Two-electron density-matrix bounds for the benzenium ion (C₆H₇⁺), (10e, 11o)

The model geometry is C2v, with these bond lengths in Å: C1–C2, C1–C6 1.40; C2–C3, C5–C6 1.37; C3–C4, C4–C5 1.46; C1–H1 1.08; C2–H2, C6–H7 1.08; C3–H3, C5–H6 1.08; C4–H4, C4–H5 1.10. Angles: C5–C4–C3 116°, C2–C3–C4 121°, H4–C4–C3 110°, H3–C3–C4 118°, H2–C2–C3 121°. Dihedrals: C5–C4–C3–C2 0°, C1–C2–C3–C4 0°, H4–C4–C3–C2 about 126°, H3–C3–C4–C5 180°, H2–C2–C3–C4 180°, H1–C1–C2–C3 180°. H is the Coulomb Hamiltonian of 10 electrons in the 11 natural orbitals of a ¹A₁ CASSCF/6-31G solution, with 16 inner orbitals (9 a₁, 1 b₁, 6 b₂) kept full. This finite model is defined by its integrals in double precision, and its lower bounds say nothing about the continuum.

Orbitals (C2v labels; main atomic weights):
1 (a₁): σ(C–H); C2/C6 2p 25%, C1 2p 21%, H2/H7 1s 21%
2 (b₂): σ(C2–H2, C6–H7); C2/C6 2p 43%, H2/H7 1s 42%
3 (a₁): σ(C1–H1); H1 1s 24%, C1 2p 22%, H2/H7 1s 19%
4 (b₁): π(C–C); C2/C6 2p 51%, C1 2p 32%
5 (a₂): π(C2–C3, C5–C6); C3/C5 2p 51%, C2/C6 2p 49%
6 (b₁): nonbonding; C3/C5 2p 67%, C1 2p 22%
7 (a₂): π*(C2–C3, C5–C6); C2/C6 2p 51%, C3/C5 2p 48%
8 (b₁): π*(C1–C2, C1–C6); C2/C6 2p 46%, C1 2p 45%
9 (a₁): σ*(C–H); H2/H7 1s 42%, H1 1s 18%, C2/C6 2p 14%
10 (b₂): σ*(C2–H2, C6–H7); H2/H7 1s 55%, C2/C6 2p 26%
11 (a₁): σ*(C1–H1); H1 1s 39%, C1 2p 18%, H2/H7 1s 16%

The determinant Φ with occupations |22222000000⟩ lies at −230.9254 hartree. E is H's lowest singlet eigenvalue, in millihartree (mEh) from there, and −E will be called the correlation energy. How closely does each positivity condition bound E, and what does it forbid?

Energy bounds are rounded outwards (lower ones down, upper ones up). The gaps and percentages that follow come from the printed numbers, and are rounded down where marked ≥.

⟨H⟩ is linear in the one- and two-electron density matrices (the moments), so its minimum under conditions that every state obeys is a lower bound, here certified in interval arithmetic. The minimizing moments are called the optimum. With annihilators a, occupations n = a†a and their total N, ⟨B†B⟩ ≥ 0 for any linear combination B of monomials aa (D), a†a† (Q) or a†a (G). For aaa (T1) or a†aa (T2), the three-electron terms cancel in ⟨B†B + BB†⟩ ≥ 0. The moments are spin-invariant, and obey the sum rules ⟨X(N − 10)⟩ = ⟨XS_z⟩ = 0 for X = 1 or a†a. So the 10 electrons form 15 singlet and 30 triplet pairs, and the 12 holes 21 and 45. The 1,033 distinct moments fill blocks of these sizes.
operators | A₁ | A₂ | B₁ | B₂
D, Q, spin 0 | 22 | 14 | 16 | 14
D, Q, spin 1 | 11 | 14 | 16 | 14
G, spin 0 | 33 | 28 | 32 | 28
G, spin 1 | 33 | 28 | 32 | 28
T1, spin 1/2 | 112 | 108 | 112 | 108
T1, spin 3/2 | 36 | 44 | 41 | 44
T2, spin 1/2 | 340 | 326 | 339 | 326
T2, spin 3/2 | 148 | 152 | 153 | 152

H couples Φ by V = 67 mEh to a function with occupations |22220200000⟩ that lies Δ = 414 above it, so those two alone reach about Δ/2 − √(V² + Δ²/4) = −11. Full CI (15,416 ¹A₁ functions) gives a state Ψ with the leading weights |22222000000⟩ 0.897, |22220200000⟩ 0.017, |22211110000⟩ 0.015, |22220020000⟩ 0.012, |22211011000⟩ 0.0085, |22202200000⟩ 0.0052 and occupations 1.982, 1.980, 1.979, 1.937, 1.907, 0.069, 0.061, 0.028, 0.019, 0.019, 0.018. Ψ proves E ≤ −113.961 and is numerically exact, so a lower bound's gap to that is its own slack. Among cheaper upper bounds, CISD (137 functions) gives −105.5, CISDT (889 functions) gives −106.5 and CISDTQ (3,453 functions) gives −113.69.

In the ladder, Pauli caps each spin orbital at one electron. An eigenvalue is the least value of a condition's mean square over B with coefficients of norm 1, and the last column has those below −10⁻⁵ of the next two conditions, at each optimum.
conditions | E ≥ | gap | gap over −E | seconds | eigenvalues
D | −7462 | 7348.039 | 6448% | 0.4 | Q −4.0, G −20
D+Pauli | −4674 | 4560.039 | 4001% | 0.4 | Q −1.0, G −7.4
DQ | −1866 | 1752.039 | 1537% | 0.5 | G −4.0, T1 −0.50
DG | −140.0 | 26.039 | 23% | 0.6 | Q −0.042, T1 −0.042
DQG | −134.3 | 20.339 | 18% | 0.6 | T1 −0.017, T2 −0.025
DQG+T1 | −119.96 | 5.999 | 5.3% | 1.8 | T2 −0.0064
DQG+T2 | −114.518 | 0.557 | 0.49% | 15 | T1 −0.00051
DQG+T1+T2 | −114.456 | 0.495 | 0.43% | 19 | –

D alone lets orbital 2 [σ(C2–H2, C6–H7)] hold 4.89 electrons, and Pauli closes 38% of the D gap.

The D+Pauli optimum violates Q, for example on orbital 5 [π(C2–C3, C5–C6)]. For B = a†₅↑a†₅↓, B†B = (1−n₅↑)(1−n₅↓) = 1 − n₅↑ − n₅↓ + n₅↑n₅↓ has the mean 0.032 in Ψ, but −0.717 in that optimum. In all, Q closes 62% of the D+Pauli gap. Imposing this inequality alone gives E ≥ −4646, or 1.0% of the gain from Q.

The DQ optimum violates G, for example on orbitals 3 [σ(C1–H1)] and 5 [π(C2–C3, C5–C6)]. For B = a†₅↑a₃↓, B†B = n₃↓(1−n₅↑) = n₃↓ − n₃↓n₅↑ has the mean 0.046 in Ψ, but −1.018 in that optimum. In all, G closes 99% of the DQ gap. Imposing this inequality alone gains next to nothing. All of G on these 2 orbitals gains next to nothing.

The DG optimum violates Q, for example on orbitals 4 [π(C–C)], 5 [π(C2–C3, C5–C6)], 6 [nonbonding] and 7 [π*(C2–C3, C5–C6)]. Take B₁ = a†₇↑a†₇↓, B₂ = a†₆↑a†₆↓, B₃ = a†₅↑a†₅↓ and B₄ = a†₄↑a†₄↓.
rounded mean of | Ψ | DG
B₁†B₁ = (1−n₇↑)(1−n₇↓) = 1 − n₇↑ − n₇↓ + n₇↑n₇↓ | 0.955 | 0.950
B₂†B₂ = (1−n₆↑)(1−n₆↓) = 1 − n₆↑ − n₆↓ + n₆↑n₆↓ | 0.955 | 0.928
B₃†B₃ = (1−n₅↑)(1−n₅↓) = 1 − n₅↑ − n₅↓ + n₅↑n₅↓ | 0.032 | 0.040
B₄†B₄ = (1−n₄↑)(1−n₄↓) = 1 − n₄↑ − n₄↓ + n₄↑n₄↓ | 0.017 | 0.027
B₁†B₂ = a₇↓a₇↑a†₆↑a†₆↓ = a†₆↑a†₆↓a₇↓a₇↑ | 0.019 | 0.027
B₁†B₃ = a₇↓a₇↑a†₅↑a†₅↓ = a†₅↑a†₅↓a₇↓a₇↑ | −0.109 | −0.114
B₁†B₄ = a₇↓a₇↑a†₄↑a†₄↓ = a†₄↑a†₄↓a₇↓a₇↑ | −0.060 | −0.063
B₂†B₃ = a₆↓a₆↑a†₅↑a†₅↓ = a†₅↑a†₅↓a₆↓a₆↑ | −0.131 | −0.176
B₂†B₄ = a₆↓a₆↑a†₄↑a†₄↓ = a†₄↑a†₄↓a₆↓a₆↑ | −0.074 | −0.094
B₃†B₄ = a₅↓a₅↑a†₄↑a†₄↓ = a†₄↑a†₄↓a₅↓a₅↑ | 0.017 | 0.001
For B = B₁ + B₂ + 4B₃ + 3B₄, the last column gives ⟨B†B⟩ = 0.950 + 0.928 + 16×0.040 + 9×0.027 + 2×0.027 − 8×0.114 − 6×0.063 − 8×0.176 − 6×0.094 + 24×0.001 = −0.423, against 0.297 in Ψ. In all, Q closes 22% of the DG gap. Imposing this 4×4 block alone gives E ≥ −139.5, or 8.8% of the gain from Q. All of Q on these 4 orbitals gives E ≥ −139.5, or 8.8% of that gain.

The DQG optimum violates T1, for example on orbitals 4 [π(C–C)], 5 [π(C2–C3, C5–C6)], 6 [nonbonding], 7 [π*(C2–C3, C5–C6)] and 8 [π*(C1–C2, C1–C6)]. Take B₁ = a₇↑a₆↑a₅↑ and B₂ = a₈↑a₆↑a₄↑ (braces are anticommutators).
rounded mean of | Ψ | DQG
{B₁†, B₁} = n₅↑n₆↑n₇↑ + (1−n₅↑)(1−n₆↑)(1−n₇↑) = 1 − n₅↑ − n₆↑ − n₇↑ + n₅↑n₆↑ + n₅↑n₇↑ + n₆↑n₇↑ | 0.0049 | 0.0030
{B₂†, B₂} = n₄↑n₆↑n₈↑ + (1−n₄↑)(1−n₆↑)(1−n₈↑) | 0.0087 | 0.0017
{B₁†, B₂} = [n₆↑ + (1−n₆↑)]a†₅↑a†₇↑a₈↑a₄↑ = a†₅↑a†₇↑a₈↑a₄↑ | 0.0056 | 0.0048
In the last column the cross term's size exceeds the Cauchy–Schwarz limit √(0.0030×0.0017) = 0.0023. For B = B₁ − B₂, ⟨B†B + BB†⟩ = 0.0030 + 0.0017 − 2×0.0048 = −0.0049, against 0.0024 in Ψ. In all, T1 closes 71% of the DQG gap. Imposing this 2×2 block alone gains next to nothing. All of T1 on these 5 orbitals gives E ≥ −129.96, or 30% of the gain from T1.

The DQG optimum violates T2, for example on orbitals 4 [π(C–C)], 5 [π(C2–C3, C5–C6)], 6 [nonbonding], 7 [π*(C2–C3, C5–C6)] and 8 [π*(C1–C2, C1–C6)]. Take B₁ = a†₈↓a₅↑a₄↑, B₂ = a†₄↓a₆↑a₅↑ and B₃ = a†₄↓a₇↑a₄↑.
rounded mean of | Ψ | DQG
{B₁†, B₁} = n₄↑n₅↑(1−n₈↓) + (1−n₄↑)(1−n₅↑)n₈↓ = n₈↓ + n₄↑n₅↑ − n₄↑n₈↓ − n₅↑n₈↓ | 0.9232 | 0.9188
{B₂†, B₂} = (1−n₄↓)n₅↑n₆↑ + n₄↓(1−n₅↑)(1−n₆↑) | 0.0219 | 0.0239
{B₃†, B₃} = n₄↑(1−n₄↓)n₇↑ + (1−n₄↑)n₄↓(1−n₇↑) | 0.0146 | 0.0095
{B₁†, B₂} = [n₅↑ + (1−n₅↑)]a†₄↑a†₄↓a₈↓a₆↑ = a†₄↑a†₄↓a₈↓a₆↑ | 0.0334 | 0.0606
{B₁†, B₃} = [n₄↑ + (1−n₄↑)]a†₄↓a†₅↑a₈↓a₇↑ = a†₄↓a†₅↑a₈↓a₇↑ | −0.0322 | −0.0401
{B₂†, B₃} = [(1−n₄↓) + n₄↓]a†₅↑a†₆↑a₇↑a₄↑ = a†₅↑a†₆↑a₇↑a₄↑ | 0.0124 | 0.0140
For B = B₁ − 6B₂ + 8B₃, the last column gives ⟨B†B + BB†⟩ = 0.9188 + 36×0.0239 + 64×0.0095 − 12×0.0606 − 16×0.0401 − 96×0.0140 = −0.3256, against 0.5396 in Ψ. In all, T2 closes 97% of the DQG gap. Imposing this 3×3 block alone gives E ≥ −134.1, or 1.0% of the gain from T2. All of T2 on these 5 orbitals gives E ≥ −129.68, or 23% of that gain.

T2 closes 92% of the DQG+T1 gap. Its eigenvalue −0.0064 at that optimum belongs to B = 0.32 n₇↑a₅↑ + 0.27 n₇↓a₅↑ − 0.25 n₄↓a₅↑ + 0.25 a†₆↑a₈↑a₅↑ + 0.25 a†₆↓a₈↓a₅↑ + …

The optima's moments, here and above, are uncertified. In this selection, n with no arrow counts both spins, and S is an orbital's spin.
rounded mean of | Ψ | DQG+T1+T2 | DQG+T1 | DQG | DQ
n₁ | 1.982 | 1.982 | 1.980 | 1.978 | 0.998
n₂ | 1.980 | 1.980 | 1.976 | 1.974 | 1.000
n₃ | 1.979 | 1.979 | 1.974 | 1.973 | 0.992
n₄ | 1.937 | 1.936 | 1.934 | 1.919 | 1.000
n₅ | 1.907 | 1.905 | 1.897 | 1.869 | 1.000
n₆ | 0.069 | 0.071 | 0.083 | 0.108 | 1.000
n₇ | 0.061 | 0.062 | 0.067 | 0.072 | 1.000
n₈ | 0.028 | 0.028 | 0.029 | 0.043 | 1.000
n₉ | 0.019 | 0.019 | 0.021 | 0.022 | 0.754
n₁₀ | 0.019 | 0.019 | 0.020 | 0.022 | 1.000
n₁₁ | 0.018 | 0.018 | 0.019 | 0.022 | 0.256
a†₆↑a†₆↓a₅↓a₅↑ | −0.131 | −0.131 | −0.137 | −0.167 | −0.037
a†₇↑a†₇↓a₅↓a₅↑ | −0.109 | −0.110 | −0.112 | −0.115 | −0.002
a†₆↑a†₆↓a₄↓a₄↑ | −0.074 | −0.074 | −0.072 | −0.088 | −0.600
S₄·S₅ | −0.014 | −0.014 | −0.014 | −0.007 | 0.012
S₄·S₆ | −0.008 | −0.008 | −0.009 | −0.011 | 0.530

So −114.456 ≤ E ≤ −113.961. CISD provably holds at least 105.5/134.3 ≥ 78.5% of the correlation energy by DQG, and 105.5/114.456 ≥ 92.1% by DQG+T1+T2.